Ground state of a quantum tree with seven Dirichlet ends

The wires are AB, AC, CD, DE, EF, FG, GI, HK, IL, KM, AO, CO, DO, FO, GO, IO, KO of length 1; EH, HJ of length 2. On each, the Hamiltonian is −d²/dx². At an end marked O, ψ = 0. At the vertices A to M, ψ is continuous and its outgoing slopes add up to zero. Bound the lowest level λ₁.

Bounds are rounded outwards (lower ones down, upper ones up), and the tabulated energies are rounded up. Gaps come from the printed bounds.

The total length is 21, and cutting AB, HJ, IL or KM would isolate a part from O, so rearrangement onto an interval with one free end gives λ₁ ≥ π²/1764 ≥ 0.00559.

The torsion function w solves −w″ = 1. Its vertex values, named after the vertices, obey Σ(own − neighbour's)/ℓ = Σℓ/2, summed over a vertex's wires, of lengths ℓ:

6A − 2B − 2C = 3
−2A + 2B = 1
−2A + 6C − 2D = 3
−2C + 6D − 2E = 3
−2D + 5E − 2F − H = 4
−2E + 6F − 2G = 3
−2F + 6G − 2I = 3
−E + 4H − J − 2K = 5
−2G + 6I − 2L = 3
−H + J = 2
−2H + 6K − 2M = 3
−2I + 2L = 1
−2K + 2M = 1

So (A, B, C, D, E, F, G, H, I, J, K, L, M) = (310, 387, 312, 395, 642, 395, 312, 1014, 310, 1322, 661, 387, 738)/154.

wire | ℓ | w, with x from the first end | maximum | ∫w | ∫w²
AB | 1 | 155/77 + x − x²/2 | 2.513 at B | 2.346 | 5.53
AC | 1 | 155/77 + 79x/154 − x²/2 | 2.145 at x = 79/154 | 2.103 | 4.42
CD | 1 | 156/77 + 80x/77 − x²/2 | 2.565 at D | 2.379 | 5.68
DE | 1 | 395/154 + 162x/77 − x²/2 | 4.169 at E | 3.450 | 12.12
EF | 1 | 321/77 − 85x/77 − x²/2 | 4.169 at E | 3.450 | 12.12
EH | 2 | 321/77 + 170x/77 − x²/2 | 6.584 at H | 11.420 | 66.22
FG | 1 | 395/154 − 3x/77 − x²/2 | 2.565 at F | 2.379 | 5.68
GI | 1 | 156/77 + 75x/154 − x²/2 | 2.145 at x = 75/154 | 2.103 | 4.42
HJ | 2 | 507/77 + 2x − x²/2 | 8.584 at J | 15.835 | 126.09
HK | 1 | 507/77 − 138x/77 − x²/2 | 6.584 at H | 5.522 | 30.93
IL | 1 | 155/77 + x − x²/2 | 2.513 at L | 2.346 | 5.53
KM | 1 | 661/154 + x − x²/2 | 4.792 at M | 4.626 | 21.42
AO | 1 | 155/77 − 233x/154 − x²/2 | 2.013 at A | 1.090 | 1.53
CO | 1 | 156/77 − 235x/154 − x²/2 | 2.026 at C | 1.096 | 1.55
DO | 1 | 395/154 − 159x/77 − x²/2 | 2.565 at D | 1.366 | 2.42
FO | 1 | 395/154 − 159x/77 − x²/2 | 2.565 at F | 1.366 | 2.42
GO | 1 | 156/77 − 235x/154 − x²/2 | 2.026 at G | 1.096 | 1.55
IO | 1 | 155/77 − 233x/154 − x²/2 | 2.013 at I | 1.090 | 1.53
KO | 1 | 661/154 − 292x/77 − x²/2 | 4.292 at K | 2.229 | 6.51

For a positive function, the least value of −w″/w is a lower bound (Barta), so λ₁ ≥ 1/max w ≥ 0.1164. As a trial state, w gives λ₁ ≤ ∫w/∫w² ≈ 67.29/317.7, at most 0.2119.

Grounding one more vertex (ψ = 0 there) gives a lowest level of at most λ₂. The new torsion function peaks at 17/2 for A, 8.544 for B, 8.364 for C, 7.897 for D, 13/2 for E, 7.897 for F, 8.364 for G, 71/30 for H, 17/2 for I, 3.839 for J, 5.418 for K, 8.544 for L and 323/46 for M. With H grounded it has A = 28/15, B = 71/30, C = 26/15, D = 11/6, E = 34/15, F = 11/6, G = 26/15, I = 28/15, J = 2, K = 1, L = 71/30, M = 3/2 and peaks at B and at L, so Barta gives λ₂ ≥ 0.422.

With more digits, the energy of w is 67.292/317.65 ≈ 0.21184, and its variance is 21/317.65 − 0.21184² ≈ 0.02123. Temple's bound is 0.21184 − 0.02123/(0.422 − 0.21184), so λ₁ ≥ 0.1108, no better than Barta's 0.1164. Each further step solves −v″ = w and replaces w by v. The table gives its energy and variance, and Temple's bound both with λ₂ ≥ 0.422 and with λ₂ ≥ 0.549, which an exact count of levels proves.

step | upper | variance | lower, with 0.422 | with 0.549 | smaller gap/upper | time so far
1 | 0.21185 | 0.02123 | 0.1108 | 0.1488 | 30% | <1 ms
2 | 0.17809 | 0.00148 | 0.1720 | 0.1740 | 2.3% | 4 ms
3 | 0.17459 | 0.000147 | 0.17399 | 0.17419 | 0.23% | 7 ms
4 | 0.174238 | 1.465×10⁻⁵ | 0.174178 | 0.174198 | 0.023% | 9 ms